Raising a lower bound with T1 and T2 operators, a few at a time: one C–C π bond and one C–H σ bond of cycloheptatriene with its C4–H11 bond stretched to 1.70 Å

Cycloheptatriene (C₇H₈, SMILES C1=CC=CC=CC1, with its heavy atoms numbered from the left), with its C4–H11 bond stretched from 1.08 to 1.70 Å. Bond lengths in Å: C3–C4 1.35. We keep 4 electrons in 4 atom-centred combinations of RHF/6-31G orbitals, and freeze the other 46. They are 1 = sp(C4→H11), 2 = s(H11), 3 = p(C3), 4 = p(C4).

Let a_p and b_p remove an up and a down electron from orbital p, and E_pq = a_p†a_q + b_p†b_q. Then H = Σ h_pq E_pq + ½ Σ (pq|rs) (E_pq E_rs − δ_qr E_ps) is defined by these rounded integrals, with h_pq = h_qp and (pq|rs) = (qp|rs) = (rs|pq). Any others are set to zero. That can drop small repulsion integrals. With that and the rounding, this H is only a model of the active space. Energies are in millihartree.
h11 = −1591, h22 = −1266, h33 = −1126, h44 = −1410, h12 = −161, h13 = −2, h14 = −3, h23 = −2, h24 = −1, h34 = −155
(11|11) = 703, (11|22) = 364, (11|33) = 304, (11|44) = 551, (22|22) = 678, (22|33) = 194, (22|44) = 278, (33|33) = 572, (33|44) = 322, (44|44) = 575
(12|12) = 10, (13|13) = 2, (14|14) = 50, (24|24) = 2, (34|34) = 6
(11|12) = −14, (11|14) = 4, (11|34) = −17, (22|12) = −4, (22|14) = 2, (22|23) = 3, (22|34) = −3, (33|12) = −7, (33|14) = 2, (33|34) = −13, (44|12) = −18, (44|14) = 3, (44|34) = −13
(12|34) = 2, (13|14) = −4

E₀ is the lowest energy of this finite-basis H for 4 electrons with total spin 0. ⟨H⟩ is linear in the moments γ_pq = ⟨E_pq⟩ and Γ(pq|rs) = ⟨E_pq E_rs⟩ − δ_qr γ_ps, the spin-free one- and two-electron reduced density matrices (RDMs). As H is real, we can take the state to be real, with γ_pq = γ_qp and Γ(pq|rs) = Γ(rs|pq) = Γ(qp|sr). Minimizing ⟨H⟩ over all values of the moments that meet a chosen set of necessary conditions is a semidefinite program, and gives a lower bound (the variational 2-RDM method, or bootstrap).

Our operators are the excitations E_pq, the triplet excitations M_pq = √6 b_p†a_q, the singlet pairs S_pq = b_q a_p + b_p a_q, the triplet pairs T_pq = √6 a_q a_p, the hole pairs S† and T†, and c_p = √2 a_p and c†. The square roots only clear fractions. Averaging a state over all directions of its spin leaves γ and Γ unchanged, so we always do so, for trial states too. Then γ and Γ determine the averages of our operators' products, through ⟨a_p†a_q⟩ = γ_pq/2, ⟨a_p†b_r†b_s a_q⟩ = [2Γ(pq|rs) + Γ(ps|rq)]/6 and ⟨a_p†a_r†a_s a_q⟩ = [Γ(pq|rs) − Γ(ps|rq)]/6, and the same with a and b exchanged.

The N-representability conditions that we impose are:
- Sum rules, two for the number of electrons and one for the total spin: Σ γ_pp = 4, Σ_r Γ(pq|rr) = 3γ_pq and Σ_r Γ(pr|rq) = 0.
- The square O†O has ⟨O†O⟩ ≥ 0 for every real combination O of the operators in a chosen basis, so that their moment matrix ⟨A†B⟩ is positive semidefinite. It has a block for each type of operator, and the constant 1 counts as type E. Complete blocks give the P (S, T), Q (S†, T†) and G (E, M) conditions.

For a cubic operator O, the three-body terms cancel in the anticommutator {O†, O} = O†O + OO†, which we take as its square. So ⟨{O†, O}⟩ ≥ 0 is one more condition on the same moments (Erdahl). Cubic operators in the basis get blocks of their own, with entries ⟨{A†, B}⟩. The blocks Ec and Ma hold the products E_pq c_r (spin 1/2) and M_pq a_r (spin 3/2), and if complete they give the T2 condition. Sc and Ta hold S_pq c_r (spin 1/2) and T_pq a_r (spin 3/2), and give T1. Not all are independent, as S_pq c_r + S_qr c_p + S_rp c_q = 0.

This H is small enough to diagonalize, so we do that first. To make a trial state, we take the main kets of the exact lowest state, and optimize and round their amplitudes. This trial state, which we don't normalize, gives an upper bound. In its kets, pq creates the singlet pair a_p†b_q† + a_q†b_p†, and pp creates a_p†b_p†.
ψ = 200|12 34⟩ + 138|12 33⟩ + 136|12 44⟩ + 129|22 34⟩ + 125|11 34⟩ + 105|22 44⟩ + 103|11 33⟩ + 80|11 44⟩ + 79|22 33⟩ + 16|14 23⟩ − 5|33 44⟩ − 4|11 22⟩ + 2|11 23⟩ + |13 44⟩ − |14 33⟩
Its energy is U ≈ −3913.993, and its correlation energy, counted from the determinant of its most occupied natural orbitals, is 58. The orbitals hold 0.99, 1.01, 1.00 and 1.00 electrons. By the gap we mean U minus the lower bound, and by a gain or loss a rise or fall of the lower bound. We also use E₀ to judge our progress and decide when to stop.

We start with every linear and quadratic operator in the basis. The bound is then −3916.007.

At each step we look for single operators or small groups that would rule out the current minimizer, and shortlist them, mainly by cheap estimates that use ψ. We try each candidate by solving again, and keep the one that raises the bound most per operator. Those that we show or work through are picked afterwards: the winner, and a sample that favours large gains and violations. Choices are made before rounding, and ties or very near ties are broken arbitrarily. Gains, losses and computed bounds follow from the rounded gaps, so a very small gain or loss shows as zero. Moments, matrix entries, weights and other diagnostics are each rounded from unrounded values, so they can disagree in the last digits, or show as zero when small. Numbers are computed in floating point unless they are called proved. Proved bounds are rounded outwards, and the windows between them come from the printed numbers, as do percentages. By the minimizer we mean the optimal moments, taken near their analytic centre if they aren't unique.

The dual solution is a certificate: it writes ⟨H⟩ as the bound plus nonnegative terms, such as weighted squares. A term's slack is its value in ψ, so the slacks add up to the gap and show where the bound, or ψ, falls short. In a tight certificate, an operator's square can therefore have a large weight only if the operator nearly annihilates ψ. A certificate's split into squares isn't unique, so squares that we quote in different places can come from different splits. If a square averages to −v at the minimizer, forcing it up to zero should raise the bound by about kv²/2, where k is its stiffness. A new operator often gains more than that, since it allows other squares too. One extra solve gives the stiffness of every square: 1/k = gᵀ(∇²Φ)⁻¹g, where g is the gradient of that average with respect to the independent moments, and Φ = −μ Σ log det is the interior-point solver's barrier, summed over the blocks and scalar inequalities, at the central path's point with μ = gap/200.

Step 1. The gap is 2.014. We try 23 candidates, and show 8.
Terms with most slack, taking at most one from each block: the square of E32 − 0.99 E14 − 0.93 E23 − 1.19 + … with weight 10 has 0.8; the square of M11 + 0.72 M22 + 0.66 M33 + 0.52 M43 + … with weight 56 has 0.35.
(a) The minimizer has Γ(34|43) = 0.665 (0.655 in ψ; coefficient 6 in ⟨H⟩, counting every term with this moment) and Γ(14|32) = −0.439 (−0.433 in ψ; coefficient 0 in ⟨H⟩). For A = M43a4, B = M12a4 and C = M11a3,
⟨{A†, A}⟩ = 3γ44 − Γ(33|44) − 2Γ(34|43) − 3Γ(44|44) = 0.000
⟨{A†, B}⟩ = −Γ(12|34) − 2Γ(14|32) = −0.064, ⟨{B†, B}⟩ = 3γ11 − 2Γ(11|22) − 2Γ(11|44) − Γ(12|21) − Γ(14|41) + Γ(22|44) − Γ(24|42) = 1.00
⟨{A†, C}⟩ = Γ(11|44) + 2Γ(14|41) = −0.128, ⟨{B†, C}⟩ = Γ(12|34) − Γ(14|32) = 1.38, ⟨{C†, C}⟩ = 3γ11 − 3Γ(11|11) − Γ(11|33) − 2Γ(13|31) = 1.96
So O = A − 0.4B + 0.3C has ⟨{O†, O}⟩ = −0.020, against 0.0038 in ψ.
Adding M11a3, M12a4 and M43a4 would give the enlarged matrix the lowest eigenvalue −0.018, whose eigenvector's square has stiffness 1800, which suggests a gain of 0.29. They gain 1.047, though none of them helps alone.
(b) The minimizer has Γ(14|41) = −0.544 (−0.536 in ψ; coefficient 50 in ⟨H⟩) and Γ(14|32) = −0.439 (−0.433 in ψ; coefficient 0 in ⟨H⟩). For A = S14c2, B = S24c1 and C = S11c3,
⟨{A†, A}⟩ = 4 − 2γ11 − 2γ22 − 2γ44 + Γ(11|22) + 2Γ(11|44) + 2Γ(14|41) + Γ(22|44) = 0.569
⟨{A†, B}⟩ = −2 + γ11 + γ22 + γ44 − Γ(11|44) + Γ(12|21) − Γ(14|41) − Γ(22|44) − Γ(24|42) = 0.696, ⟨{B†, B}⟩ = 4 − 2γ11 − 2γ22 − 2γ44 + Γ(11|22) + Γ(11|44) + 2Γ(22|44) + 2Γ(24|42) = 0.82
⟨{A†, C}⟩ = 2Γ(14|32) = −0.877, ⟨{B†, C}⟩ = −2Γ(12|34) − 2Γ(14|32) = −1.00, ⟨{C†, C}⟩ = 8 − 8γ11 − 4γ33 + 4Γ(11|11) + 4Γ(11|33) = 1.34
So O = A − 0.5B + 0.3C has ⟨{O†, O}⟩ = −0.028, against 0.0009 in ψ.
Adding S11c3, S14c2 and S24c1 would give eigenvalue −0.020 and stiffness 2000, so we expect 0.40. They gain 1.047, though none of them helps alone.
(c) The minimizer has Γ(12|21) = 0.696 (0.688 in ψ; coefficient 10 in ⟨H⟩). For A = M21a2 and B = M41a4,
⟨{A†, A}⟩ = 3γ22 − Γ(11|22) − 2Γ(12|21) − 3Γ(22|22) = 0.000
⟨{A†, B}⟩ = −Γ(22|44) − 2Γ(24|42) = −0.128, ⟨{B†, B}⟩ = 3γ44 − Γ(11|44) − 2Γ(14|41) − 3Γ(44|44) = 2.12
So O = A + 0.06B has ⟨{O†, O}⟩ = −0.0077, against 0.0028 in ψ.
Adding M21a2 and M41a4 would give eigenvalue −0.0075 and stiffness 16000, so we expect 0.45. They gain 0.421, though neither helps alone.
Gains from other candidates: E13c4, E14c3 and E32c3 → 0.581; E14c1, E31c2 and E32c1 → 0.511; S13c2, S22c4 and S23c1 → 0.813; S22c1, S23c4 and S24c3 → 0.699; S23c4, S24c3 and S33c1 → 0.808.
We keep M11a3, M12a4 and M43a4.

Step 2. The gap is 0.967. We try 27 candidates, and show 7.
Slack in each block or other part of the certificate, leaving out any that rounds to zero: E 0.49, M 0.20, S 0.09, S† 0.16, T 0.01, T† 0.02.
Terms with most slack: the square of E44 + 0.78 E11 + 0.63 E33 − 2.36 + … with weight 428 has 0.23; the square of M31 + 0.97 M24 − 0.84 M42 − 0.81 M13 + … with weight 1.9 has 0.11.
The minimizer has Γ(14|32) = −0.440 (−0.433 in ψ; coefficient 0 in ⟨H⟩) and Γ(11|44) = 0.956 (0.963 in ψ). For A = M43a4, B = M33a4, C = M12a4 and D = M11a3,
⟨{A†, A}⟩ = 3γ44 − Γ(33|44) − 2Γ(34|43) − 3Γ(44|44) = 0.00865
⟨{A†, B}⟩ = 3γ34 − 3Γ(33|34) − 3Γ(34|44) = 0.00213, ⟨{B†, B}⟩ = 3γ33 − 3Γ(33|33) − Γ(33|44) − 2Γ(34|43) = 0.0087
⟨{A†, C}⟩ = −Γ(12|34) − 2Γ(14|32) = −0.06307, ⟨{B†, C}⟩ = −Γ(12|33) − 2Γ(13|32) = 0, ⟨{C†, C}⟩ = 3γ11 − 2Γ(11|22) − 2Γ(11|44) − Γ(12|21) − Γ(14|41) + Γ(22|44) − Γ(24|42) = 1.0256
⟨{A†, D}⟩ = Γ(11|44) + 2Γ(14|41) = −0.1066, ⟨{B†, D}⟩ = Γ(11|34) + 2Γ(13|41) = 0.0009, ⟨{C†, D}⟩ = Γ(12|34) − Γ(14|32) = 1.3840, ⟨{D†, D}⟩ = 3γ11 − 3Γ(11|11) − Γ(11|33) − 2Γ(13|31) = 1.9641
So O = A − 0.3B − 0.24C + 0.22D has ⟨{O†, O}⟩ = −0.00061, against 0.00084 in ψ.
Adding M33a4 would give eigenvalue −0.00054 and stiffness 55000, so we expect 0.008. It gains 0.019.
Other candidates:
add | lowest eigenvector of the enlarged matrix | eigenvalue −v | eigenvector's square in ψ | k | kv²/2 | gain
M21a4 | 0.8 M12a4 + 0.5 M21a4 − 0.3 M11a3 − 0.1 M43a4 | −0.0047 | 0.00077 | 10000 | 0.11 | 0.157
M23a4, M31a3, M32a4 | M23a4 − 0.2 M31a3 + 0.2 M32a4 + 0.06 M43a4 + … | −0.0084 | 0.0041 | 2900 | 0.10 | 0.318
M32a4 | M43a4 − 0.2 M12a4 + 0.2 M11a3 + 0.016 M32a4 | −0.00030 | 0.00027 | 180000 | 0.008 | 0.015
M41a2 | 0.9 M41a2 + 0.3 M43a4 − 0.3 M12a4 + 0.2 M11a3 | −0.010 | 0.0029 | 1700 | 0.085 | 0.253
M41a4 | M43a4 − 0.2 M12a4 + 0.2 M11a3 − 0.013 M41a4 | −0.00033 | 0.00032 | 180000 | 0.010 | 0.017
S22c1, S24c3 | S22c1 − 0.09 S24c3 | −0.0060 | 0.0031 | 8200 | 0.15 | 0.255
We keep M41a2, which takes two electrons from sp(C4→H11) and s(H11) and puts one into p(C4).

Step 3. The gap is 0.714. We try 26 candidates, and show 8.
The off-diagonal moments that lower the minimizer's energy most, relative to ψ, are Γ(14|14) = −0.010 (−0.006 in ψ; coefficient 50 in ⟨H⟩), Γ(14|22) = −0.024 (−0.002 in ψ; coefficient 4 in ⟨H⟩), Γ(11|14) = −0.014 (−0.004 in ψ; coefficient 8 in ⟨H⟩) and Γ(12|44) = 0.9201 (0.9179 in ψ; coefficient −36 in ⟨H⟩).
The minimizer has Γ(22|44) = 1.039 (1.033 in ψ) and Γ(14|41) = −0.533 (−0.536 in ψ; coefficient 50 in ⟨H⟩). For A = M41a2, B = M42a3 and C = M11a3,
⟨{A†, A}⟩ = 3γ44 + Γ(11|22) − 2Γ(11|44) − Γ(12|21) − Γ(14|41) − 2Γ(22|44) − Γ(24|42) = 0.0015
⟨{A†, B}⟩ = Γ(12|23) − Γ(13|22) + 2Γ(13|44) + Γ(14|43) = 0.034, ⟨{B†, B}⟩ = 3γ44 + Γ(22|33) − 2Γ(22|44) − Γ(23|32) − Γ(24|42) − 2Γ(33|44) − Γ(34|43) = 0.92
⟨{A†, C}⟩ = −Γ(13|24) − 2Γ(14|23) = −0.049, ⟨{B†, C}⟩ = −Γ(11|24) − 2Γ(12|41) = 0.03, ⟨{C†, C}⟩ = 3γ11 − 3Γ(11|11) − Γ(11|33) − 2Γ(13|31) = 1.96
So O = A − 0.04B + 0.03C has ⟨{O†, O}⟩ = −0.0010, against 0.0017 in ψ.
Adding M42a3 would give eigenvalue −0.0015 and stiffness 30000, so we expect 0.034. It gains 0.059.
Other candidates:
add | eigenvector | −v | in ψ | k | kv²/2 | gain
M21a4 | 0.6 M41a2 + 0.6 M12a4 + 0.5 M21a4 − 0.1 M11a3 + … | −0.0044 | 0.00024 | 6600 | 0.064 | 0.053
M31a2 | 0.7 M41a2 + 0.7 M31a2 − 0.07 M12a4 + 0.07 M11a3 + … | −0.0032 | 0.00055 | 8800 | 0.045 | 0.043
M31a3 | 0.8 M41a2 + 0.5 M43a4 − 0.2 M12a4 + 0.03 M31a3 + … | −0.0015 | 0.0013 | 32000 | 0.036 | 0.061
M31a4 | M41a2 − 0.2 M43a4 + 0.03 M11a3 + 0.015 M31a4 + … | −0.00020 | 0.00045 | 120000 | 0.002 | 0.005
M32a4 | 0.9 M41a2 + 0.4 M43a4 − 0.2 M12a4 + 0.04 M32a4 + … | −0.0016 | 0.0014 | 28000 | 0.036 | 0.062
M42a4 | M41a2 + 0.07 M11a3 − 0.07 M12a4 − 0.012 M42a4 + … | −0.00027 | 0.00043 | 87000 | 0.003 | 0.007
S33c4, S44c3 | 0.8 S33c4 − 0.7 S44c3 | −0.0032 | 0.0011 | 5000 | 0.026 | 0.023
We keep M32a4, which takes two electrons from s(H11) and p(C4) and puts one into p(C3).

Step 4. The gap is 0.652. We try 25 candidates.
As a check, we then solve for each operator not yet in block Ma, with these gains: M11a2 → 0.003; M11a4 → 0.002; M12a3 → 0.002; M13a4 → 0.002; M21a2 → 0.003; M21a3 → 0.001; M21a4 → 0.078; M22a3 → 0.000; M22a4 → 0.001; M23a4 → 0.015; M31a2 → 0.039; M31a3 → 0.004; M31a4 → 0.000; M32a3 → 0.002; M33a4 → 0.026; M41a3 → 0.002; M41a4 → 0.004; M42a3 → 0.004; M42a4 → 0.003.
The best of these is also the best of our candidates. We keep M21a4, which takes two electrons from sp(C4→H11) and p(C4) and puts one into s(H11). To see why M21a4 and M12a4 go together, note that M21a4|11 34⟩ = −M12a4|22 34⟩. These kets have amplitudes 125 and 129 in ψ, so they cancel in M21a4 + 0.97 M12a4. Its square averages to 0.018 in ψ, against 0.84 for M21a4 alone. The new certificate has M21a4 in the square of M12a4 + 0.8 M21a4 + 0.45 M41a2 + 0.29 M43a4 − 0.19 M11a3 + …, with weight 16, and its cross terms with M21a4 supply 2.4 of the coefficient 4 of Γ(12|43) in ⟨H⟩.

Step 5. The gap is 0.574. We try 23 candidates, and show 9.
Terms with most slack: the square of E11 + 0.96 E44 + 0.84 E33 − 2.75 + … with weight 250 has 0.18.
The minimizer has γ22 = 1.012 (1.007 in ψ). For A = S22c1 and B = S24c3,
⟨{A†, A}⟩ = 8 − 4γ11 − 8γ22 + 4Γ(11|22) + 4Γ(22|22) = 0.0004
⟨{A†, B}⟩ = 2Γ(13|24) = 0.038, ⟨{B†, B}⟩ = 4 − 2γ22 − 2γ33 − 2γ44 + Γ(22|33) + 2Γ(22|44) + 2Γ(24|42) + Γ(33|44) = 0.78
So O = A − 0.05B has ⟨{O†, O}⟩ = −0.0015, against 0.00060 in ψ.
Adding S22c1 and S24c3 would give eigenvalue −0.0014 and stiffness 26000, so we expect 0.025. They gain 0.030, though neither helps alone.
Other candidates:
add | eigenvector | −v | in ψ | k | kv²/2 | gain
M11a4 | 0.8 M12a4 + 0.6 M21a4 − 0.2 M11a3 − 0.017 M11a4 + … | −0.00063 | 0.00030 | 59000 | 0.012 | 0.018
M12a3, M21a3 | 0.7 M12a4 + 0.4 M21a4 + 0.3 M12a3 + 0.3 M21a3 + … | −0.0028 | 0.0014 | 13000 | 0.051 | 0.089
M22a4 | 0.8 M12a4 + 0.6 M21a4 − 0.2 M11a3 + 0.019 M22a4 + … | −0.00067 | 0.00034 | 55000 | 0.012 | 0.018
M23a4 | 0.7 M23a4 + 0.7 M43a4 + 0.1 M11a3 + 0.08 M21a4 + … | −0.0024 | 0.00037 | 2700 | 0.008 | 0.010
M31a2 | 0.7 M41a2 + 0.7 M31a2 + 0.05 M11a3 + 0.04 M21a4 + … | −0.0026 | 0.00049 | 18000 | 0.061 | 0.056
M33a4 | 0.9 M43a4 − 0.2 M33a4 − 0.2 M12a4 + 0.2 M11a3 + … | −0.00078 | 0.00060 | 81000 | 0.025 | 0.031
M41a4, M42a3 | 0.6 M43a4 − 0.6 M32a4 − 0.5 M42a3 − 0.2 M12a4 + … | −0.0039 | 0.00032 | 1100 | 0.008 | 0.020
S33c4, S44c3 | 0.8 S33c4 − 0.6 S44c3 | −0.0024 | 0.0011 | 9300 | 0.027 | 0.018
We keep M31a2, which takes two electrons from sp(C4→H11) and s(H11) and puts one into p(C3).

Step 6. The gap is 0.518. We try 23 candidates, and show 9.
Slack by part: E 0.32, M 0.02, S 0.06, S† 0.07, Ma 0.05.
(a) The minimizer has Γ(13|24) = 0.019 (0.012 in ψ; coefficient 0 in ⟨H⟩) and Γ(13|31) = −0.4485 (−0.4516 in ψ; coefficient 2 in ⟨H⟩). For A = M31a2 and B = M33a4,
⟨{A†, A}⟩ = 3γ33 + Γ(11|22) − 2Γ(11|33) − Γ(12|21) − Γ(13|31) − 2Γ(22|33) − Γ(23|32) = 0.0004
⟨{A†, B}⟩ = Γ(13|24) − Γ(14|23) = 0.0041, ⟨{B†, B}⟩ = 3γ33 − 3Γ(33|33) − Γ(33|44) − 2Γ(34|43) = 0.011
So O = A − 0.3B has ⟨{O†, O}⟩ = −0.0011, against 0.00002 in ψ.
Adding M33a4 would give eigenvalue −0.0021 and stiffness 7000, so we expect 0.015. It gains 0.047.
(b) The minimizer has Γ(22|44) = 1.041 (1.033 in ψ) and Γ(13|24) = 0.019 (0.012 in ψ; coefficient 0 in ⟨H⟩). For A = M41a2, B = M43a4, C = M42a3 and D = M32a4,
⟨{A†, A}⟩ = 3γ44 + Γ(11|22) − 2Γ(11|44) − Γ(12|21) − Γ(14|41) − 2Γ(22|44) − Γ(24|42) = 0.001813
⟨{A†, B}⟩ = Γ(13|24) − Γ(14|23) = 0.00410, ⟨{B†, B}⟩ = 3γ44 − Γ(33|44) − 2Γ(34|43) − 3Γ(44|44) = 0.00988
⟨{A†, C}⟩ = Γ(12|23) − Γ(13|22) + 2Γ(13|44) + Γ(14|43) = 0.01486, ⟨{B†, C}⟩ = Γ(23|34) − Γ(24|33) + 3Γ(24|44) = 0.0098, ⟨{C†, C}⟩ = 3γ44 + Γ(22|33) − 2Γ(22|44) − Γ(23|32) − Γ(24|42) − 2Γ(33|44) − Γ(34|43) = 0.923
⟨{A†, D}⟩ = 3Γ(14|34) = −0.01496, ⟨{B†, D}⟩ = −3Γ(23|43) = −0.0111, ⟨{C†, D}⟩ = −3Γ(34|34) = −1.0039, ⟨{D†, D}⟩ = 3γ33 − 2Γ(22|33) + Γ(22|44) − Γ(23|32) − Γ(24|42) − 2Γ(33|44) − Γ(34|43) = 1.110
So O = A − 0.4B − 0.09C − 0.076D has ⟨{O†, O}⟩ = −0.00010, against 0.00026 in ψ.
Adding M42a3 would give eigenvalue −0.00032 and stiffness 7600, so we expect less than 0.001. It gains 0.001.
Gains from other candidates: M11a4 → 0.039; M13a4 → 0.003; M22a4 → 0.036; M23a4 → 0.009; M41a3 → 0.004; M41a4 → 0.003; S22c1 and S24c3 → 0.024.
We keep M33a4, which takes two electrons from p(C3) and p(C4) and puts one into p(C3).

Step 7. The gap is 0.471. We try 23 candidates, and show 8.
add | eigenvector | −v | in ψ | k | kv²/2 | gain
M11a4 | 0.7 M12a4 + 0.5 M21a4 − 0.3 M33a4 − 0.03 M11a4 + … | −0.0011 | 0.00083 | 12000 | 0.007 | 0.016
M12a3, M21a3 | 0.5 M12a4 + 0.4 M12a3 + 0.4 M21a3 − 0.4 M33a4 + … | −0.0040 | 0.00041 | 4500 | 0.036 | 0.062
M12a3, M22a4 | 0.6 M12a4 − 0.5 M33a4 + 0.4 M21a4 − 0.2 M31a2 + … | −0.0041 | 0.00050 | 4800 | 0.040 | 0.060
M21a2 | 0.5 M41a2 − 0.5 M43a4 − 0.5 M31a2 − 0.2 M21a2 + … | −0.00025 | 0.00030 | 35000 | 0.001 | 0.004
M21a3, M22a4 | 0.6 M12a4 − 0.5 M33a4 + 0.5 M21a4 − 0.3 M31a2 + … | −0.0042 | 0.00056 | 5000 | 0.044 | 0.068
M22a4 | 0.7 M12a4 + 0.5 M21a4 − 0.3 M33a4 + 0.04 M22a4 + … | −0.0011 | 0.00088 | 11000 | 0.007 | 0.016
M41a4 | 0.8 M43a4 + 0.5 M31a2 − 0.2 M33a4 − 0.03 M41a4 + … | −0.00018 | 0.00033 | 220000 | 0.004 | 0.008
S22c1, S24c3, S33c1 | S22c1 − 0.1 S24c3 − 0.05 S33c1 | −0.0011 | 0.00015 | 24000 | 0.015 | 0.018
We keep M21a3 and M22a4. The new certificate has M22a4 in the square of M12a4 − 0.79 M31a2 + 0.72 M21a4 + 0.1 M22a4 + …, with weight 32, and its cross terms with M22a4 supply −8.4 of the coefficient −36 of Γ(12|44) in ⟨H⟩.

Step 8. The gap is 0.403. We try 22 candidates, and show 8.
Terms with most slack: the square of E44 + 0.43 E11 − 0.38 E43 − 1.31 + … with weight 263 has 0.15; the square of S23† + 0.89 S14† + 0.82 S13† + 0.82 S24† + … with weight 10 has 0.06; the square of S14 + 0.85 S23 − 0.81 S13 − 0.79 S24 + … with weight 5.0 has 0.031.
add | eigenvector | −v | in ψ | k | kv²/2 | gain
M23a4 | 0.8 M23a4 + 0.5 M43a4 + 0.1 M11a3 + 0.08 M31a2 + … | −0.0016 | 0.00046 | 4700 | 0.006 | 0.038
M31a4 | M31a2 + 0.2 M41a2 − 0.1 M43a4 − 0.015 M31a4 + … | −0.00014 | 0.00024 | 260000 | 0.003 | 0.004
M32a3 | M31a2 − 0.3 M43a4 + 0.09 M21a3 − 0.012 M32a3 + … | −0.00025 | 0.00032 | 200000 | 0.006 | 0.009
M41a4, M42a3 | 0.6 M32a4 + 0.5 M42a3 − 0.4 M43a4 − 0.3 M31a2 + … | −0.0024 | 0.00030 | 3000 | 0.009 | 0.034
M42a4 | M31a2 − 0.2 M43a4 + 0.09 M21a3 + 0.014 M42a4 + … | −0.00027 | 0.00032 | 190000 | 0.007 | 0.010
S22c1, S23c4, S33c1 | S22c1 − 0.1 S23c4 − 0.07 S33c1 | −0.0020 | 0.00014 | 44000 | 0.088 | 0.061
S22c1, S24c3 | S22c1 − 0.04 S24c3 | −0.0017 | 0.00039 | 64000 | 0.092 | 0.048
S22c1, S33c1 | S22c1 + 0.021 S33c1 | −0.0010 | 0.00073 | 91000 | 0.046 | 0.023
We keep M23a4, which takes two electrons from p(C3) and p(C4) and puts one into s(H11).

Step 9. The gap is 0.365. We try 22 candidates, and show 9.
Slack by part: E 0.146, M 0.012, S 0.053, S† 0.084, Ma 0.070.
(a) For A = S22c1, B = S33c1 and C = S34c2,
⟨{A†, A}⟩ = 8 − 4γ11 − 8γ22 + 4Γ(11|22) + 4Γ(22|22) = 0.0009
⟨{A†, B}⟩ = 4Γ(23|23) = −0.031, ⟨{B†, B}⟩ = 8 − 4γ11 − 8γ33 + 4Γ(11|33) + 4Γ(33|33) = 1.47
⟨{A†, C}⟩ = −2Γ(13|24) − 2Γ(14|23) = −0.058, ⟨{B†, C}⟩ = 2Γ(12|34) = 1.86, ⟨{C†, C}⟩ = 4 − 2γ22 − 2γ33 − 2γ44 + Γ(22|33) + Γ(22|44) + 2Γ(33|44) + 2Γ(34|43) = 2.63
So O = A − 0.06B + 0.06C has ⟨{O†, O}⟩ = −0.0010, against 0.00012 in ψ.
Adding S22c1, S33c1 and S34c2 would give eigenvalue −0.0010 and stiffness 51000, so we expect 0.026. They gain 0.029, though none of them helps alone.
(b) For A = M23a4, B = M31a3 and C = M32a4,
⟨{A†, A}⟩ = 3γ22 − 2Γ(22|33) − 2Γ(22|44) − Γ(23|32) − Γ(24|42) + Γ(33|44) − Γ(34|43) = 0.00065
⟨{A†, B}⟩ = Γ(13|24) + 2Γ(14|23) = 0.0417, ⟨{B†, B}⟩ = 3γ33 − Γ(11|33) − 2Γ(13|31) − 3Γ(33|33) = 1.86
⟨{A†, C}⟩ = −3Γ(23|23) = 0.0230, ⟨{B†, C}⟩ = Γ(12|34) − Γ(14|32) = 1.360, ⟨{C†, C}⟩ = 3γ33 − 2Γ(22|33) + Γ(22|44) − Γ(23|32) − Γ(24|42) − 2Γ(33|44) − Γ(34|43) = 1.10
So O = A − 0.07B + 0.07C has ⟨{O†, O}⟩ = −0.00079, against 0.00012 in ψ.
Adding M31a3 would give eigenvalue −0.0011 and stiffness 75000, so we expect 0.045. It gains 0.049.
Gains from other candidates: M11a2 → 0.005; M21a2 → 0.043; M41a4 → 0.048; M41a4 and M42a3 → 0.052; M42a4 → 0.008; S13c4, S14c3 and S33c2 → 0.019; S22c1 and S24c3 → 0.014.
We keep M31a3, which takes two electrons from sp(C4→H11) and p(C3) and puts one into p(C3).

Step 10. The gap is 0.316. We try 22 candidates, and show 8.
add | eigenvector | −v | in ψ | k | kv²/2 | gain
M12a3 | 0.7 M31a2 − 0.5 M21a3 − 0.4 M12a3 + 0.2 M23a4 + … | −0.00073 | 0.00010 | 4300 | 0.001 | 0.002
M21a2 | 0.7 M21a2 + 0.5 M12a4 + 0.4 M21a4 − 0.1 M31a3 + … | −0.0011 | 0.00022 | 2400 | 0.001 | 0.004
M31a4, M32a3, M42a3 | 0.7 M32a4 + 0.5 M42a3 + 0.4 M33a4 − 0.2 M43a4 + … | −0.0015 | 0.00036 | 3600 | 0.004 | 0.038
M31a4, M42a3, M42a4 | 0.7 M32a4 + 0.5 M42a3 + 0.4 M33a4 − 0.2 M43a4 + … | −0.0016 | 0.00044 | 3900 | 0.005 | 0.044
M32a3 | 0.8 M31a2 + 0.5 M23a4 − 0.3 M43a4 − 0.01 M32a3 + … | −0.000077 | 0.00012 | 170000 | 0.001 | 0.001
M42a3 | 0.6 M32a4 + 0.5 M42a3 + 0.4 M33a4 − 0.4 M43a4 + … | −0.00090 | 0.00016 | 2200 | 0.001 | 0.003
S23c4, S33c1, S44c1 | 0.7 S33c1 − 0.6 S44c1 + 0.4 S23c4 | −0.00032 | 0.00016 | 17000 | 0.001 | 0.001
S33c2, S34c1, S44c2 | 0.8 S44c2 − 0.6 S33c2 − 0.2 S34c1 | −0.00016 | 0.00020 | 12000 | <0.001 | 0.000
We keep M31a4, M42a3 and M42a4.

Step 11. The gap is 0.272. We try 15 candidates, and show 7.
Slack by part: E 0.079, M 0.011, S 0.125, S† 0.008, Ma 0.049.
add | eigenvector | −v | in ψ | k | kv²/2 | gain
M11a2 | 0.7 M11a2 − 0.5 M32a4 − 0.4 M42a3 + 0.1 M41a2 + … | −0.00088 | 0.00012 | 3100 | 0.001 | 0.004
M12a3 | 0.7 M31a2 − 0.5 M21a3 − 0.4 M12a3 + 0.1 M33a4 + … | −0.00073 | 0.00022 | 13000 | 0.003 | 0.004
M13a4, M21a2, M41a3 | 0.6 M21a2 − 0.5 M41a3 − 0.4 M31a4 − 0.4 M13a4 + … | −0.0011 | 0.00020 | 3800 | 0.002 | 0.015
M21a2 | 0.8 M21a2 + 0.4 M32a4 + 0.2 M12a4 + 0.2 M42a3 + … | −0.00026 | 0.00018 | 61000 | 0.002 | 0.010
M21a2, M41a3 | 0.7 M21a2 − 0.5 M41a3 − 0.4 M31a4 + 0.2 M23a4 + … | −0.00094 | 0.00016 | 2900 | 0.001 | 0.011
M32a3 | 0.6 M42a4 − 0.5 M32a4 + 0.5 M32a3 − 0.4 M42a3 + … | −0.00057 | 0.00011 | 7100 | 0.001 | 0.004
S11c4, S22c4, S33c4 | 0.9 S33c4 − 0.2 S11c4 + 0.2 S22c4 | −0.00026 | 0.00012 | 15000 | 0.001 | 0.000
We keep M21a2, which takes two electrons from sp(C4→H11) and s(H11) and puts one into s(H11). The new certificate has M21a2 in the square of M32a4 + 0.71 M42a3 + 0.64 M21a2 + 0.54 M43a4 + …, with weight 32.

Step 12. The gap is 0.262. We try 10 candidates, and show 6.
Terms with most slack: the square of S14 + 0.88 S23 − 0.82 S13 − 0.81 S24 + … with weight 15 has 0.09; the square of E44 + 0.97 E11 − 0.35 E43 − 1.89 + … with weight 107 has 0.08; the square of M43a4 + 0.7 M21a4 + 0.69 M12a4 − 0.3 M32a4 + … with weight 51 has 0.025.
(a) The minimizer has Γ(23|23) = −0.0067 (−0.0058 in ψ; coefficient 0 in ⟨H⟩). For A = S33c4, B = S11c4 and C = S22c4,
⟨{A†, A}⟩ = 8 − 8γ33 − 4γ44 + 4Γ(33|33) + 4Γ(33|44) = 0.00148
⟨{A†, B}⟩ = 4Γ(13|13) = −0.01914, ⟨{B†, B}⟩ = 8 − 8γ11 − 4γ44 + 4Γ(11|11) + 4Γ(11|44) = 1.1078
⟨{A†, C}⟩ = 4Γ(23|23) = −0.02672, ⟨{B†, C}⟩ = 4Γ(12|12) = 1.2089, ⟨{C†, C}⟩ = 8 − 8γ22 − 4γ44 + 4Γ(22|22) + 4Γ(22|44) = 1.3430
So O = A − 0.2B + 0.2C has ⟨{O†, O}⟩ = −0.00023, against 0.000074 in ψ.
Adding S11c4, S22c4 and S33c4 would give eigenvalue −0.00025 and stiffness 14000, so we expect less than 0.001. They gain 0.000.
(b) The minimizer has Γ(23|23) = −0.0067 (−0.0058 in ψ; coefficient 0 in ⟨H⟩). For A = M31a2, B = M12a3, C = M21a3 and D = M42a4,
⟨{A†, A}⟩ = 3γ33 + Γ(11|22) − 2Γ(11|33) − Γ(12|21) − Γ(13|31) − 2Γ(22|33) − Γ(23|32) = 0.00111
⟨{A†, B}⟩ = 3Γ(13|13) = −0.01435, ⟨{B†, B}⟩ = 3γ11 − 2Γ(11|22) − 2Γ(11|33) − Γ(12|21) − Γ(13|31) + Γ(22|33) − Γ(23|32) = 0.8309
⟨{A†, C}⟩ = −3Γ(23|23) = 0.02004, ⟨{B†, C}⟩ = −3Γ(12|12) = −0.9067, ⟨{C†, C}⟩ = 3γ22 − 2Γ(11|22) + Γ(11|33) − Γ(12|21) − Γ(13|31) − 2Γ(22|33) − Γ(23|32) = 1.0073
⟨{A†, D}⟩ = Γ(13|44) + 2Γ(14|43) = −0.015, ⟨{B†, D}⟩ = −Γ(13|44) − 2Γ(14|43) = 0.015, ⟨{C†, D}⟩ = 0, ⟨{D†, D}⟩ = 3γ44 − Γ(22|44) − 2Γ(24|42) − 3Γ(44|44) = 1.86
So O = A − 0.25B − 0.24C + 0.01D has ⟨{O†, O}⟩ = −0.00038, against 0.00026 in ψ.
Adding M12a3 would give eigenvalue −0.00084 and stiffness 13000, so we expect 0.005. It gains 0.010.
Gains from other candidates: M11a2 → 0.006; M13a4 → 0.003; M32a3 → 0.006; M41a3 → 0.001.
We keep M12a3, which takes two electrons from s(H11) and p(C3) and puts one into sp(C4→H11). Note that (M12a3)†|11 34⟩ = −(M21a3)†|22 34⟩. These kets have amplitudes 125 and 129 in ψ, so they cancel in the adjoint of M12a3 + 0.97 M21a3. Its square averages to 0.018 in ψ, against 0.84 for M12a3 alone. The new certificate has M12a3 in the square of M21a3 + 0.85 M12a3 − 0.52 M33a4 + 0.12 M12a4 + …, with weight 21, and its cross terms with M12a3 supply −8.5 of the coefficient −34 of Γ(11|34) in ⟨H⟩.

With 17 operators added, the bound is −3914.245 and the gap is 0.252. We stop here, after trying one more step and undoing it, because its best candidate, E11c4, E12c3, E13c1, E21c4, E22c4, E23c2, E24c1, E31c1, E33c3, E33c4, E34c4, E43c4 and E44c4, found by adding many operators at once and pruning them, would gain 0.035, which is only 0.0027 per operator.

To judge what completing one block would gain, we can add up kv²/2 over the negative eigenvectors that it would have at the last minimizer:
block | lowest eigenvalue | Σ kv²/2 | gain
Ec | −0.0021 | 0.076 | 0.154
Ma | −0.00088 | 0.001 | 0.004
Sc | −0.0010 | 0.001 | 0.004
Ta | 0 | 0 | 0.000
Completing every cubic block would leave a gap of 0.098.

To see which of the first 11 choices still matter, we take each out of the final basis in turn:
operators | gain when added | loss if removed now
M11a3, M12a4, M43a4 | 1.047 | 0.126
M41a2 | 0.253 | 0.011
M32a4 | 0.062 | 0.052
M21a4 | 0.078 | 0.008
M31a2 | 0.056 | 0.005
M33a4 | 0.047 | 0.003
M21a3, M22a4 | 0.068 | 0.077
M23a4 | 0.038 | 0.023
M31a3 | 0.049 | 0.038
M31a4, M42a3, M42a4 | 0.044 | 0.050
M21a2 | 0.010 | 0.016

A cheaper search takes the candidate with the highest score per operator at each step, without trying the others. Let −v be the lowest eigenvalue that the candidate's block would have at the minimizer, and s the average in ψ of that eigenvector's square. To offset the factors √6, we divide the violations in blocks Ma and Ta by 1.5 before comparing them. From the same start, each score picks up to 15 operators, and stops sooner if it finds no candidate that fits. These are its picks, and the gap after each:
By the violation v: S11c3, S14c2 and S24c1 → 0.967; S44c3 → 0.714; S22c3 → 0.661; S44c1 → 0.573; S33c4 → 0.522; S13c2 → 0.479; S22c1 → 0.472; S22c4 → 0.391; S23c1 → 0.372; S34c2 → 0.319; S33c1 → 0.313; S14c3 and S44c2 → 0.275.
By the relative violation v/(v + s): M11a2 and M32a3 → 1.526; M31a4 → 1.279; M41a3 → 0.839; M31a2 → 0.825; M33a4 → 0.757; M13a4 → 0.541; M41a2 → 0.514; M43a4 → 0.500; M23a4 → 0.496; M21a2 → 0.494; M11a4 → 0.444; M21a3 → 0.436; M12a3 → 0.406; M42a3 → 0.397.
By their product v²/(v + s): S11c3, S14c2 and S24c1 → 0.967; S44c3 → 0.714; S22c3 → 0.661; S22c1 → 0.608; S33c4 → 0.582; S34c2 → 0.473; S33c1 and S44c1 → 0.442; S13c2 → 0.409; S11c4 and S22c4 → 0.313; S23c4 → 0.304; S33c2 → 0.294.
By the estimate kv²/2, capped at gap × v/(v + s): S22c1, S23c4 and S24c3 → 1.315; S33c1 → 0.784; S44c1 → 0.693; S11c3 → 0.617; S13c4, S14c3 and S33c2 → 0.466; M31a2 and M33a4 → 0.395; S11c2 and S44c2 → 0.353; S14c2 and S22c3 → 0.338.
The search above left 0.272 after 15 operators.

The sum-of-squares certificate for the conditions that we chose, rounded to rational numbers and verified in exact arithmetic, proves E₀ ≥ −3914.246. These are some of its main squares:
weight | operator | slack
104 | E44 + 0.95 E11 − 0.37 E43 − 1.82 + … | 0.076
66 | S12† + 0.82 S22† + 0.69 S11† + 0.04 S33† + … | 0.011
44 | S34 − 0.73 S44 − 0.67 S33 + 0.09 S12 + … | 0.005
56 | M43a4 + 0.54 M21a4 + 0.51 M12a4 + 0.25 M21a2 + … | 0.019
38 | M32a4 + 0.87 M21a2 + 0.69 M42a3 − 0.35 M31a3 + … | 0.015
21 | M21a3 + 0.83 M12a3 − 0.49 M33a4 − 0.25 M41a2 + … | 0.010
The operator S12† + S11† puts an electron into the bonding combination of s(H11) and sp(C4→H11), φ2 + φ1 (where φ_p is orbital p), which already holds 1.92 electrons. So its square averages to only 0.15 in ψ, against 1.4 for S12† alone.
The operator S34 − S33 takes an electron from the antibonding combination of p(C4) and p(C3), φ4 − φ3, which holds only 0.06 electrons. So its square averages to only 0.11 in ψ, against 1.3 for S34 alone.
Note that M42a3|12 33⟩ = −M32a4|12 44⟩. These kets have amplitudes 138 and 136 in ψ, so they cancel in M42a3 + M32a4. Its square averages to 0.023 in ψ, against 0.93 for M42a3 alone.

With the trial state, we have proved −3914.246 ≤ E₀ ≤ −3913.993, a window of 0.253, or 0.44% of ψ's correlation energy. Our earlier diagonalization gave E₀ ≈ −3914.029, so the lower bound is off by 0.217 and the upper by 0.036.